Using the spin of an open shell in a 2-RDM bound: three lone pairs and one unpaired electron of the radical cation of difluoramine

F₂HN⁺, the radical cation of difluoramine (SMILES FNF, with its heavy atoms numbered from the left). We keep 7 electrons in 6 localized ROHF/6-31G orbitals of the doublet, and freeze the other 18. Filled in the mean field: 1 = p(F1), 2 = p(F3), 3 = p′(F1). Half filled: 4 = p(N). Empty: 5 = outer π(F1–N), 6 = outer p(F1). Outer orbitals lie beyond the valence shells.

H = Σ h_pq E_pq + ½ Σ (pq|rs)(E_pq E_rs − δ_qr E_ps), where E_pq = a_p†a_q + b_p†b_q, and a and b annihilate up and down electrons. Our bounds are for this finite model, defined by these rounded integrals, with h_pq = h_qp, (pq|rs) = (qp|rs) = (rs|pq) and all others zero. Repulsion integrals under 8 were replaced by their mean field. All energies are in millihartree.
h11 = −4399, h22 = −3365, h33 = −4436, h44 = −3312, h55 = −2276, h66 = −2318, h12 = −3, h14 = 238, h15 = 569, h23 = 5, h24 = −86, h25 = 50, h26 = −14, h34 = −1, h36 = 663, h45 = −159, h46 = 16, h56 = −8
(11|11) = 846, (11|22) = 261, (11|33) = 794, (11|44) = 429, (11|55) = 604, (11|66) = 650, (22|22) = 846, (22|33) = 256, (22|44) = 429, (22|55) = 298, (22|66) = 252, (33|33) = 916, (33|44) = 398, (33|55) = 573, (33|66) = 731, (44|44) = 686, (44|55) = 424, (44|66) = 368, (55|55) = 498, (55|66) = 503, (66|66) = 637
(13|13) = 42, (14|14) = 72, (15|15) = 120, (16|16) = 17, (24|24) = 72, (25|25) = 15, (35|35) = 14, (36|36) = 170, (45|45) = 50, (56|56) = 23
(11|12) = −16, (11|14) = −139, (11|15) = −188, (11|24) = 44, (11|25) = 8, (11|36) = −198, (11|45) = 56, (11|56) = 9, (22|12) = −16, (22|14) = 44, (22|24) = −139, (22|25) = −65, (22|26) = 14, (22|46) = −8, (22|56) = −10, (33|12) = −15, (33|14) = −132, (33|15) = −180, (33|24) = 37, (33|25) = 8, (33|36) = −239, (33|45) = 56, (33|56) = 11, (44|12) = 21, (44|14) = 76, (44|15) = −55, (44|24) = 76, (44|25) = −32, (44|36) = −40, (44|45) = −83, (55|14) = −60, (55|15) = −100, (55|24) = 35, (55|36) = −110, (55|45) = 17, (66|12) = −10, (66|14) = −93, (66|15) = −125, (66|24) = 31, (66|36) = −156, (66|45) = 37, (66|56) = 9
(12|14) = 13, (12|24) = 13, (12|36) = 9, (12|45) = −10, (13|16) = −12, (13|34) = −13, (13|35) = −11, (13|56) = 25, (14|15) = 51, (14|24) = 12, (14|25) = −11, (14|36) = 57, (14|45) = −44, (15|24) = −12, (15|36) = 110, (15|45) = −27, (16|35) = 15, (24|25) = 14, (24|45) = −26, (25|45) = 8, (36|45) = −36

How cheaply can we narrow the window on the energy E of the lowest doublet, and how much comes from its spin alone? The variational 2-RDM (two-electron reduced density matrix) lower bound, or bootstrap, is a semidefinite program. Its unknowns are the one- and two-body moments (expectation values), and it minimizes ⟨H⟩ under conditions that the true state meets. The moments that it finds, the minimizer, need not be those of any state. They can be taken real, and averaged over spin rotations. For an open shell, averaging over rotations makes the program smaller but the bound weaker. We start with the sum rules ⟨N⟩ = 7, ⟨E_pq N⟩ = 7⟨E_pq⟩ and ⟨S²⟩ = ¾, and with ⟨O†O⟩ ≥ 0 for every O that removes two electrons (the P condition), adds two (Q) or moves one (G). Our plan from the start is to take the state with Sz = S in place of the average over rotations. In the first step we compare that with some cheap conditions, and then we set a target for the gap. At each later step we try further conditions, going on to larger ones, up to a limit, if none gains much. We shortlist them by their results, and from that list keep the cheapest that meets the target, or else the cheapest that gains at least half as much as the best.

For orbital 1, say, α1 = a1†a1, β1 = b1†b1, α1′ = 1 − α1, n1 = E11, m1 = 2 − n1, q1 = n1 − 1, S1 is its spin, and s1 and d1 project on single and double occupation. A configuration lists the number of electrons in each orbital. The upper bound comes from a trial state, here the lowest doublet eigenvector, at −17607.211. Its main configurations, with their weights rounded down, are 222100 98.9%, 121111 0.29%, 220102 0.21%, 022120 0.12%, 122110 0.12%, 121201 0.11%. Numbers are computed in floating point unless they are called proved. Proved bounds are rounded outwards. Unproved energies and gains can be off by 1 in their last digit, as we round them so that they add up. Working uses the printed numbers, an expectation value given without working uses the unrounded moments, and a 0 may be a small number rounded.

Step 1. P, Q and G give −17610.479, which leaves a gap of 3.268. We show a few of the moments, rounded, in units of 10⁻⁴. We mostly pick ones that differ a lot from the trial state's, or that a test below depends on.
moment | meaning | trial state | minimizer
d5 | outer π(F1–N) doubly occupied | 14 | 36
q4 | excess electrons in p(N) | 23 | 58
S3·S4 | spin correlation of p′(F1) and p(N) | 0 | 17
S4·S5 | spin correlation of p(N) and outer π(F1–N) | −11 | −33
S4·S6 | spin correlation of p(N) and outer p(F1) | 0 | 15
E51 | an electron from p(F1) to outer π(F1–N) | 89 | 96
E61E53 | electrons from p(F1) to outer p(F1) and from p′(F1) to outer π(F1–N) | 378 | 302
Against the trial state, the minimizer changes the terms of H that move no electrons by +3.82. Among the others, it saves most on moving an electron from p(F1) to outer π(F1–N) (−2.26), then two electrons from p(F1) and p′(F1) to outer π(F1–N) and outer p(F1) (−1.84), then a pair from p(F1) to outer π(F1–N) (−1.57).

In this step we search separately for inequalities that involve the total spin, and reserve up to two numbered tests for them, even if other kinds of test promise more. To find the other numbered tests, we scan thousands of simple inequalities and equations at the minimizer, and pick a few that it breaks, favouring short ones with a large estimated gain.

(1) While outer π(F1–N) holds one electron, the other orbitals have spin 0 or 1, to make ½ in all. Then S5·S = ½(S² + S5² − (S − S5)²) is ¾ or −¼. So S5·S ≥ −¼ s5.
⟨S5·S⟩ = ⟨¾ s5 + S1·S5 + S2·S5 + S3·S5 + S4·S5 + S5·S6⟩ = ¾(16) + (−17) + 0 + 7 + (−33) + (−6) = −37
⟨¼ s5 + S5·S⟩ = ¼(16) + (−37) = −33, which is impossible. The trial state gives 22.8. Mixing in 33/55.8 ≈ 59% of the trial state would repair it, so alone it can close at most that much of the gap.

(2) Let T = S3 + S6, the spin of p′(F1) and outer p(F1), and R = S − T. They must couple to spin ½, so T·S = ½(S² + T² − R²) is 0 if T² = 0, and otherwise has these ranges: T² = ¾, −¼ to ¾; T² = 2, −½ to 1. So T² − T·S ≥ 0.
⟨T·R⟩ = ⟨S1·S3 + S2·S3 + S3·S4 + S3·S5 + S1·S6 + S2·S6 + S4·S6 + S5·S6⟩ = −7 + 1 + 17 + 7 + 10 + 2 + 15 + (−6) = 39
With T·S = T² + T·R, ⟨T² − T·S⟩ = ⟨−T·R⟩ = −39, which is impossible. The trial state gives 1.7.

(3) The spin of outer π(F1–N) can't pair fully with p(F1) and p(N) at once. They have spin j ≤ 1, and its product with a spin ½ is at least −(j + 1)/2. So S5·(S1 + S4) ≥ −s5.
⟨s5 + S1·S5 + S4·S5⟩ = 16 + (−17) + (−33) = −34, which is impossible. The trial state gives 23.1. So alone it can close at most 34/57.1 ≈ 60% of the gap.

Erdahl's T1 condition is ⟨O†O + OO†⟩ ≥ 0 for any sum O of products of three annihilators. The three-body terms cancel. Braces limit O to some orbitals. Three sets in braces give the orbitals for each of O's three factors. Doublet or quartet limits O to that spin. We can ask that a few orbitals have a positive reduced density matrix, with only the electron numbers and spins that the other orbitals can complete. Its higher moments are new unknowns, shared with any other condition on those orbitals.
A condition's cost is its number of Lagrange multipliers: one for an equation or inequality, and r(r + 1)/2 for each spin block with r rows, which makes 2034 for P, Q and G. Its least eigenvalue is that of its matrix at the current minimizer, in the moments' units, with a row for each distinct product of operators. Its gain is the rise in the bound when we add it and solve again. A density matrix has a row for each allowed state. Higher moments are chosen to make the least eigenvalue as large as possible, even where kept conditions share them.
Instead of averaging over rotations, we can take the member |ψ⟩ of the multiplet with Sz = S. Its up and down moments are then separate unknowns, the sum rules say that N↑ − 4, N↓ − 3 and S₊ = Σ a_p†b_p annihilate it, and each block has one change in Sz instead of one spin.
To search for good orbitals for a type of condition, we estimate the gains of many choices, solve with up to three of the most promising, and list the best. Other candidates may just take the orbitals of a numbered test. In all we solve with 13 conditions, and list 10.
condition | cost | least eigenvalue | gain
(1) alone | 1 | – | 0.269
(3) alone | 1 | – | 0.289
(2) alone | 1 | – | 0.706
(1) for every choice of orbitals | 6 | – | 0.269
(2) for every choice of orbitals | 15 | – | 0.706
quartet T1 | 210 | −14 | 1.116
T1 on {1,2,4,5} | 220 | −19 | 1.498
T1 on {4,5}{1,5,6}{1,3,5,6} | 396 | −25 | 1.590
density matrices of {1,4,5}, {2,4,5}, {3,4,6} and {3,5,6} | 416 | −2.1 | 2.157
P, Q and G for Sz = S | 5772 | – | 2.738
Taking Sz = S gains most in this table, but we put a low cap on the others' cost. Adding all of T1 instead would gain 2.685 at a cost of 2695. As planned, we take Sz = S from now on, and the gap falls to 0.530. We set a target of 0.05.

Step 2. The unit is now 10⁻⁵.
moment | meaning | trial state | minimizer
m2n6 | holes in p(F3) times electrons in outer p(F1) | 1 | 76
n5n6 | electrons in outer π(F1–N) times electrons in outer p(F1) | 329 | 444
α3 − β3 | spin density of p′(F1) | −4 | 14
α4 − β4 | spin density of p(N) | 99521 | 99471
E63² | a pair from p′(F1) to outer p(F1) | −9250 | −9500

(4) In a doublet, the spins of p(F3) and p(N) are correlated equally along every axis, since 3 S2z S4z − S2·S4 has spin 2, which can't couple ½ to ½.
⟨3 S2z S4z − S2·S4⟩ = ⟨−½ α2′α4 + ½ β2′α4 + ½ α2′β4 + a2†b4†b2a4 − ½ β2′β4⟩ = −½(13) + ½(23) + ½(8) + 8 − ½(39) = −2.5, which is impossible.

T2 is like T1, but for products of a creator followed by two annihilators.
(5) This tests the amplitude for moving a pair from outer π(F1–N) to outer p(F1) with the T2 operators u = a5†a3a6, v = b5†b3a6 and w = b6†a3b5, writing (u,v) for ⟨u†v + vu†⟩.
(u,u) = ⟨α3α5′α6 + α3′α5α6′⟩ = ⟨α6 + α3′α5 − α3′α6 − α5α6⟩ = 462 + 93 − 445 − 110 = 0
(v,v) = ⟨β3β5′α6 + β3′β5α6′⟩ = ⟨α6 + β3′β5 − β3′α6 − β5α6⟩ = 462 + 83 − 239 − 116 = 190
(w,w) = ⟨α3β5β6′ + α3′β5′β6⟩ = ⟨β5 − α3′β5 + α3′β6 − β5β6⟩ = 353 − 99 + 236 − 81 = 409
(u,v) = ⟨a3†b5†b3a5⟩ = −37
(u,w) = ⟨a6†b6†b5a5⟩ = 33
(v,w) = 0
For O = 13u + 2v − w, (O,O) = 169(0) + 4(190) + 409 + 52(−37) − 26(33) − 4(0) = −1613, which is impossible. The trial state gives 536.

(6) X = β3′ + α4 + α5 − α2′ − β6 − 1 takes integer values, so X(X − 1) ≥ 0.
⟨½X(X − 1)⟩ = ⟨1 + 2 α2′ − β3′ − α4 − α5 + 2 β6 − α2′β3′ − α2′α4 − α2′α5 + α2′β6 + β3′α4 + β3′α5 − β3′β6 + α4α5 − α4β6 − α5β6⟩ = 100000 + 2(13) − 459 − 99862 − 476 + 2(445) − 7 − 13 − 13 + 4 + 419 + 135 − 443 + 338 − 416 − 137 = −14, which is impossible. The trial state gives 4.3. So alone it can close at most 14/18.3 ≈ 77% of the gap.

Spin-resolved P, Q and G count only the part of O|ψ⟩ whose spin equals its Sz = M ≥ 0. With O′ = [S₊, O] and O″ = [S₊, O′], its squared norm is ⟨O†O⟩ − ⟨O′†O′⟩/(2M + 2) + ⟨O″†O″⟩/(2(2M + 2)(2M + 3)). The quadrupole sum rules say that all two-body operators of spin 2 have zero expectation in a doublet.
We solve with 12 conditions, and list 10.
condition | cost | least eigenvalue | gain
(6) alone | 1 | – | 0.011
quadrupole sum rules | 120 | – | 0.112
T2 on {5,6}†{3}{5,6} | 176 | −16 | 0.056
density matrix of {3,5,6} | 218 | – | 0.090
spin-resolved P | 786 | −19 | 0.051
spin-resolved Q | 786 | −35 | 0.042
density matrices of {1,3,6}, {1,4,5}, {2,4,5} and {3,5,6} | 872 | – | 0.148
T2 on {4,5,6}†{1,3}{3,6} | 1020 | −27 | 0.086
T1 on {5,6}{4,5,6}{1,3,4,6} | 1048 | −27 | 0.107
spin-resolved G | 3294 | −40 | 0.197
We keep the quadrupole sum rules, and the gap falls to 0.418.

Step 3.
moment | meaning | trial state | minimizer
m2n6 | holes in p(F3) times electrons in outer p(F1) | 1 | 62
n5n6 | electrons in outer π(F1–N) times electrons in outer p(F1) | 329 | 407
α4 − β4 | spin density of p(N) | 99521 | 99489
α6 − β6 | spin density of outer p(F1) | 5 | 17
E63² | a pair from p′(F1) to outer p(F1) | −9250 | −9575

(7) This tests the spins and occupations of p′(F1), outer π(F1–N) and outer p(F1) with the T2 operators u = a5†a3a6, v = b5†b3a6 and w = b6†b1a6.
(u,u) = ⟨α3α5′α6 + α3′α5α6′⟩ = ⟨α6 + α3′α5 − α3′α6 − α5α6⟩ = 460 + 87 − 449 − 98 = 0
(v,v) = ⟨β3β5′α6 + β3′β5α6′⟩ = ⟨α6 + β3′β5 − β3′α6 − β5α6⟩ = 460 + 73 − 240 − 112 = 181
(w,w) = ⟨β1α6β6′ + β1′α6′β6⟩ = ⟨α6 − β1′α6 + β1′β6 − α6β6⟩ = 460 − 166 + 136 − 242 = 188
(u,v) = ⟨a3†b5†b3a5⟩ = −33
(u,w) = ⟨a3†b6†b1a5⟩ = −21
(v,w) = ⟨−b3†b6†b5b1⟩ = 2
For O = 14u + 2v + w, (O,O) = 196(0) + 4(181) + 188 + 56(−33) + 28(−21) + 4(2) = −1516, which is impossible. The trial state gives 840.

We solve with 12 conditions, and list 9.
condition | cost | least eigenvalue | gain
(7) with any coefficients | 6 | −8.0 | 0.023
T2 on {5,6}†{6}{1,3} | 176 | −12 | 0.032
density matrix of {3,5,6} | 218 | – | 0.044
T2 on {5,6}†{6}{1,2,3} | 384 | −13 | 0.034
density matrices of {1,3,6}, {1,4,5} and {3,5,6} | 654 | – | 0.064
spin-resolved P | 786 | −7.8 | 0.005
spin-resolved Q | 786 | −21 | 0.032
T1 on {1,5}{3,6}{1,2,4,5} | 1300 | −23 | 0.105
spin-resolved G | 3294 | −27 | 0.152
The last addition has cut the gain of spin-resolved P from 0.051 to 0.005. We keep T1 on {1,5}{3,6}{1,2,4,5}, and the gap falls to 0.313.

Step 4.
moment | meaning | trial state | minimizer
m2n6 | holes in p(F3) times electrons in outer p(F1) | 1 | 29
m3n6 | holes in p′(F1) times electrons in outer p(F1) | 1307 | 1355
α4 − β4 | spin density of p(N) | 99521 | 99505
α6 − β6 | spin density of outer p(F1) | 5 | 12
E63² | a pair from p′(F1) to outer p(F1) | −9250 | −9478
Against the trial state, the minimizer changes the terms of H that move no electrons by +0.59. Among the others, it saves most on moving a pair from p′(F1) to outer p(F1) (−0.39), then a pair from p(F1) to outer π(F1–N) (−0.17).

(8) This tests the amplitude for moving a pair from outer π(F1–N) to outer p(F1) with the T2 operators u = a5†a3a6, v = b5†b3a6, w = b4†b3a6 and x = b6†a3b5.
(u,u) = ⟨α3α5′α6 + α3′α5α6′⟩ = ⟨α6 + α3′α5 − α3′α6 − α5α6⟩ = 2
(v,v) = ⟨β3β5′α6 + β3′β5α6′⟩ = ⟨α6 + β3′β5 − β3′α6 − β5α6⟩ = 182
(w,w) = ⟨β3β4′α6 + β3′β4α6′⟩ = ⟨α6 + β3′β4 − β3′α6 − β4α6⟩ = 222
(x,x) = ⟨α3β5β6′ + α3′β5′β6⟩ = ⟨β5 − α3′β5 + α3′β6 − β5β6⟩ = 416
(u,v) = ⟨a3†b5†b3a5⟩ = −31
(u,w) = ⟨a5†b3†b4a3⟩ = −19
(u,x) = ⟨a6†b6†b5a5⟩ = 30
(v,w) = ⟨b5†b4β3′ − b5†b4α6⟩ = −18
(v,x) = 0
(w,x) = 0
For O = 12u + 2v + w − x, (O,O) = 144(2) + 4(182) + 222 + 416 + 48(−31) + 24(−19) − 24(30) + 4(−18) − 4(0) − 2(0) = −1082, which is impossible. The trial state gives 283. So alone it can close at most 1082/1365 ≈ 79% of the gap.

T2′ extends T2 by letting each of its two squares add its own single annihilators, on any of the same orbitals, to O.
We solve with 20 conditions, and list 12. From a long list like this one we also drop some at random, but never the best of all.
condition | cost | least eigenvalue | gain
(8) alone | 1 | – | 0.027
(8) with any coefficients | 10 | −7.2 | 0.028
density matrix of {3,5,6} | 218 | – | 0.071
density matrices of all pairs | 390 | – | 0.002
spin-resolved Q | 786 | −5.0 | 0.010
spin-resolved P | 786 | −0.80 | 0.001
density matrices of {1,3,6}, {1,4,5}, {3,4,6} and {3,5,6} | 872 | – | 0.083
T1 on {5,6}{3,4,6}{1,3,4,6} | 1350 | −7.6 | 0.065
T1 on {5,6}{3,4,5}{1,2,3,4,6} | 3180 | −8.2 | 0.080
spin-resolved G | 3294 | −13 | 0.078
T2′ on {1,3,5,6}†{1,3,6}{3,5,6} | 8432 | −11 | 0.081
all of T1 | 8610 | −13 | 0.155
The last addition has raised the gain of the density matrix of {3,5,6} from 0.044 to 0.071. We keep the density matrices of {1,3,6}, {1,4,5}, {3,4,6} and {3,5,6}, and the gap falls to 0.230.

Step 5.
moment | meaning | trial state | minimizer
n6 | electrons in outer p(F1) | 876 | 895
m2n6 | holes in p(F3) times electrons in outer p(F1) | 1 | 20
α4 − β4 | spin density of p(N) | 99521 | 99512
α6 − β6 | spin density of outer p(F1) | 5 | 11
E51E63 | electrons from p(F1) to outer π(F1–N) and from p′(F1) to outer p(F1) | −10729 | −10824

We solve with 13 conditions, and list 11.
condition | cost | least eigenvalue | gain
density matrix of {1,2,4} | 218 | – | 0.008
spin-resolved Q | 786 | −2.9 | 0.008
spin-resolved P | 786 | −1.2 | 0.001
density matrices of {1,2,3}, {1,2,4}, {1,2,5} and {2,4,5} | 872 | – | 0.011
T2 on {1,3,5,6}†{1,3,6}{1,3,6} | 2508 | −2.0 | 0.007
spin-resolved G | 3294 | −5.8 | 0.024
all of T1 | 8610 | −8.3 | 0.073
T2′ on {1,2,4,5} | 9912 | −5.9 | 0.015
T2 on {1,2,4,5}†{3,6}{1,2,4,5,6} | 13988 | −7.0 | 0.049
T2 on {1,2,3,4,5,6}†{1,3,5,6}{1,3,5,6} | 18888 | −5.5 | 0.029
T2 on {1,2,3,4,5,6}†{1,2,3,5}{1,2,3,4,5} | 45480 | −8.1 | 0.079
We keep all of T1, and the gap falls to 0.157.

Step 6.
moment | meaning | trial state | minimizer
m3 | holes in p′(F1) | 876 | 891
n6 | electrons in outer p(F1) | 876 | 891
α1 − β1 | spin density of p(F1) | 329 | 334
α4 − β4 | spin density of p(N) | 99521 | 99513
E51E63 | electrons from p(F1) to outer π(F1–N) and from p′(F1) to outer p(F1) | −10729 | −10842

We solve with 9 conditions, and list 8.
condition | cost | least eigenvalue | gain
density matrix of {1,2,4} | 218 | – | 0.001
density matrices of all pairs | 390 | – | 0.000
spin-resolved P | 786 | −0.12 | 0.000
spin-resolved Q | 786 | −0.39 | 0.001
density matrices of {1,2,3}, {1,2,4}, {1,2,5} and {1,2,6} | 872 | – | 0.001
spin-resolved G | 3294 | −1.5 | 0.008
T2 on {1,2,3,4,5,6}†{1,2,3,5}{1,2,3,4,5} | 45480 | −2.2 | 0.025
T2 on {1,2,3,4,5,6}†{1,2,3,5,6}{1,2,3,5,6} | 47970 | −1.3 | 0.024
We keep T2 on {1,2,3,4,5,6}†{1,2,3,5}{1,2,3,4,5}, and the gap falls to 0.132.

We stop here, at our limit of six steps.

The bound falls short of the target. All three spin-resolved conditions and the quadrupole sum rules, in place of our additions, would leave 0.260. Leaving out each addition in turn would lose 0.003, 0.000, 0.000, 0.019 and 0.025. For comparison, P, Q and G for Sz = S would leave 0.162 with all of T1 at a cost of 8610, or 0.009 with all of T2′ at a cost of 109632.

For the conditions that we kept, the Lagrange multipliers write H as a constant plus terms with nonnegative expectation values (a sum-of-squares certificate, too long to print). Rounding them and the trial state, checking in exact arithmetic and rounding the result outwards proves −17607.343 ≤ E ≤ −17607.210.
Evaluating the certificate in the trial state shows where the remaining gap is, rounded so as to add up: 0.004 in Q, 0.093 in G, 0.011 in all of T1 and 0.024 in T2 on {1,2,3,4,5,6}†{1,2,3,5}{1,2,3,4,5}. The other conditions have under 0.001 each.